Seven quantum particles joined as a network of 14 bonds: bounds from springs

Seven distinguishable particles of mass 1 move in the three-dimensional continuum at zero total momentum. They are bonded along 14, 15, 16, 23, 25, 26, 27, 34, 36, 37, 45, 47, 57, 67, and H = Σpᵢ²/2mᵢ + Σ_bonds v(r), with ħ = 1. Bound the ground-state energy E for v = ln r and v = r.

Bounds are rounded outwards (lower ones down, upper ones up), and the constants in their formulas in the safe direction. Percentages come from the printed numbers.

If the kinetic energy is at least Σap², with each p conjugate to its bond, then E is at least the sum of the lowest levels e(a) of ap² + v. The naive split divides each particle's 1/2m equally among its bonds. Any springs kr²/2 on the bonds give a split that wastes nothing: if their ground state has ⟨r²⟩ = (3/2)D on a bond, then a = kD²/2 and p = Σₗ⟨rₗ·r⟩pₗ/⟨r²⟩ (optimized Hall–Post). In the tables D, a and e are rounded down in turn, and sums count each bond of a row. For k = 1 the normal modes' z = ω² solve (z − 4)(z − 6)(z² − 8z + 14)(z² − 10z + 23) = 0, and are 2.59, 3.59, 4, 5.41, 6, 6.41, so Σω = ΣD ≈ 12.81.
bonds | naive a | D | a
14, 15 | 1/6 + 1/8 = 7/24 | 0.974018 | 0.474355
16 | 1/6 + 1/8 = 7/24 | 1.000625 | 0.500625
23 | 1/8 + 1/8 = 1/4 | 0.908248 | 0.412457
25, 34 | 1/8 + 1/8 = 1/4 | 0.932115 | 0.434419
26, 36 | 1/8 + 1/8 = 1/4 | 0.910004 | 0.414053
27, 37 | 1/8 + 1/10 = 9/40 | 0.862896 | 0.372294
45 | 1/8 + 1/8 = 1/4 | 0.908248 | 0.412457
47, 57 | 1/8 + 1/10 = 9/40 | 0.879800 | 0.387024
67 | 1/8 + 1/10 = 9/40 | 0.875827 | 0.383536

For v = ln r, scaling gives e(a) ≥ 1.04433 + (ln a)/2. The best springs obey k ∝ 1/D, solved by iteration (0.06 s) and rounded.
bond | naive e | e at k = 1 | tuned k | D | a | e
14 (×2) | 0.4282 | 0.67143 | 0.83 | 1.05464 | 0.46159 | 0.65779
16 | 0.4282 | 0.69838 | 0.81 | 1.08616 | 0.47779 | 0.67503
23 | 0.3511 | 0.60151 | 0.94 | 0.93493 | 0.41082 | 0.59952
25 (×2) | 0.3511 | 0.62745 | 0.9 | 0.97213 | 0.42526 | 0.61680
26 (×2) | 0.3511 | 0.60344 | 0.93 | 0.94307 | 0.41356 | 0.60285
27 (×2) | 0.2985 | 0.55029 | 1 | 0.87704 | 0.38459 | 0.56654
45 | 0.3511 | 0.60151 | 0.92 | 0.95244 | 0.41728 | 0.60733
47 (×2) | 0.2985 | 0.56969 | 0.97 | 0.90501 | 0.39723 | 0.58271
67 | 0.2985 | 0.56516 | 0.98 | 0.89764 | 0.39482 | 0.57966
Summing over bonds gives E ≥ 4.8837 (naive), 8.51116 (k = 1) and 8.51492 (tuned k). Parabolas α + 0.578 kr²/2 that touch v lie above it, so envelope theory gives Σα + (3/2)Σω ≤ −2.5799 + 18.4187 × √0.578, and E ≤ 11.4232. A Gaussian with variances sD has ⟨H⟩ ≤ 4.6047/s + 7 ln s + 4.7722, so E ≤ 8.8404 at s = 0.658. Write it as exp(−ρ²/4s). Any function of this hyperradius ρ sees at most −1.0233∇² + 14 ln ρ − 15.064 in 18 dimensions, the operator that reproduces those terms, so E ≤ 8.7764.
Thus 8.51492 ≤ E ≤ 8.7764. Relative to ⟨T⟩ = 7, the three splits fall short by 56%, 3.8% and 3.7%, and the envelope misses by 38%. Tuning the springs closes 1% of the gap left at k = 1.

For v = r, scaling gives e(a) ≥ 2.3381 a^(1/3). The best springs obey k ∝ 1/√D, solved by iteration (0.08 s) and rounded.
bond | naive e | e at k = 1 | tuned k | D | a | e
14 (×2) | 1.550 | 1.82346 | 0.93 | 1.004590 | 0.469278 | 1.81693
16 | 1.550 | 1.85652 | 0.92 | 1.033725 | 0.491550 | 1.84523
23 | 1.472 | 1.74042 | 0.97 | 0.920000 | 0.410504 | 1.73767
25 (×2) | 1.472 | 1.77078 | 0.96 | 0.947695 | 0.431100 | 1.76626
26 (×2) | 1.472 | 1.74266 | 0.97 | 0.923830 | 0.413929 | 1.74249
27 (×2) | 1.422 | 1.68199 | 1 | 0.868777 | 0.377386 | 1.68963
45 | 1.472 | 1.74042 | 0.97 | 0.924808 | 0.414805 | 1.74372
47 (×2) | 1.422 | 1.70389 | 0.99 | 0.889129 | 0.391322 | 1.71017
67 | 1.422 | 1.69875 | 0.99 | 0.884888 | 0.387598 | 1.70473
Summing over bonds gives E ≥ 20.592 (naive), 24.48167 (k = 1) and 24.48231 (tuned k). Parabolas α + 0.837 kr²/2 that touch v lie above it, so envelope theory gives Σα + (3/2)Σω ≤ 8.647 + 18.893 × √0.837, and E ≤ 25.932. A Gaussian with variances sD has ⟨H⟩ ≤ 4.7231/s + 21.547 √s, so E ≤ 24.553 at s = 0.577. Functions of its hyperradius see at most −1.0496∇² + 5.1497 ρ in 18 dimensions, so E ≤ 24.538.
Thus 24.48231 ≤ E ≤ 24.538. Relative to the best upper bound, the three splits fall short by 16%, 0.23% and 0.23%, and the envelope misses by 5.7%. Tuning the springs closes 1% of the gap left at k = 1.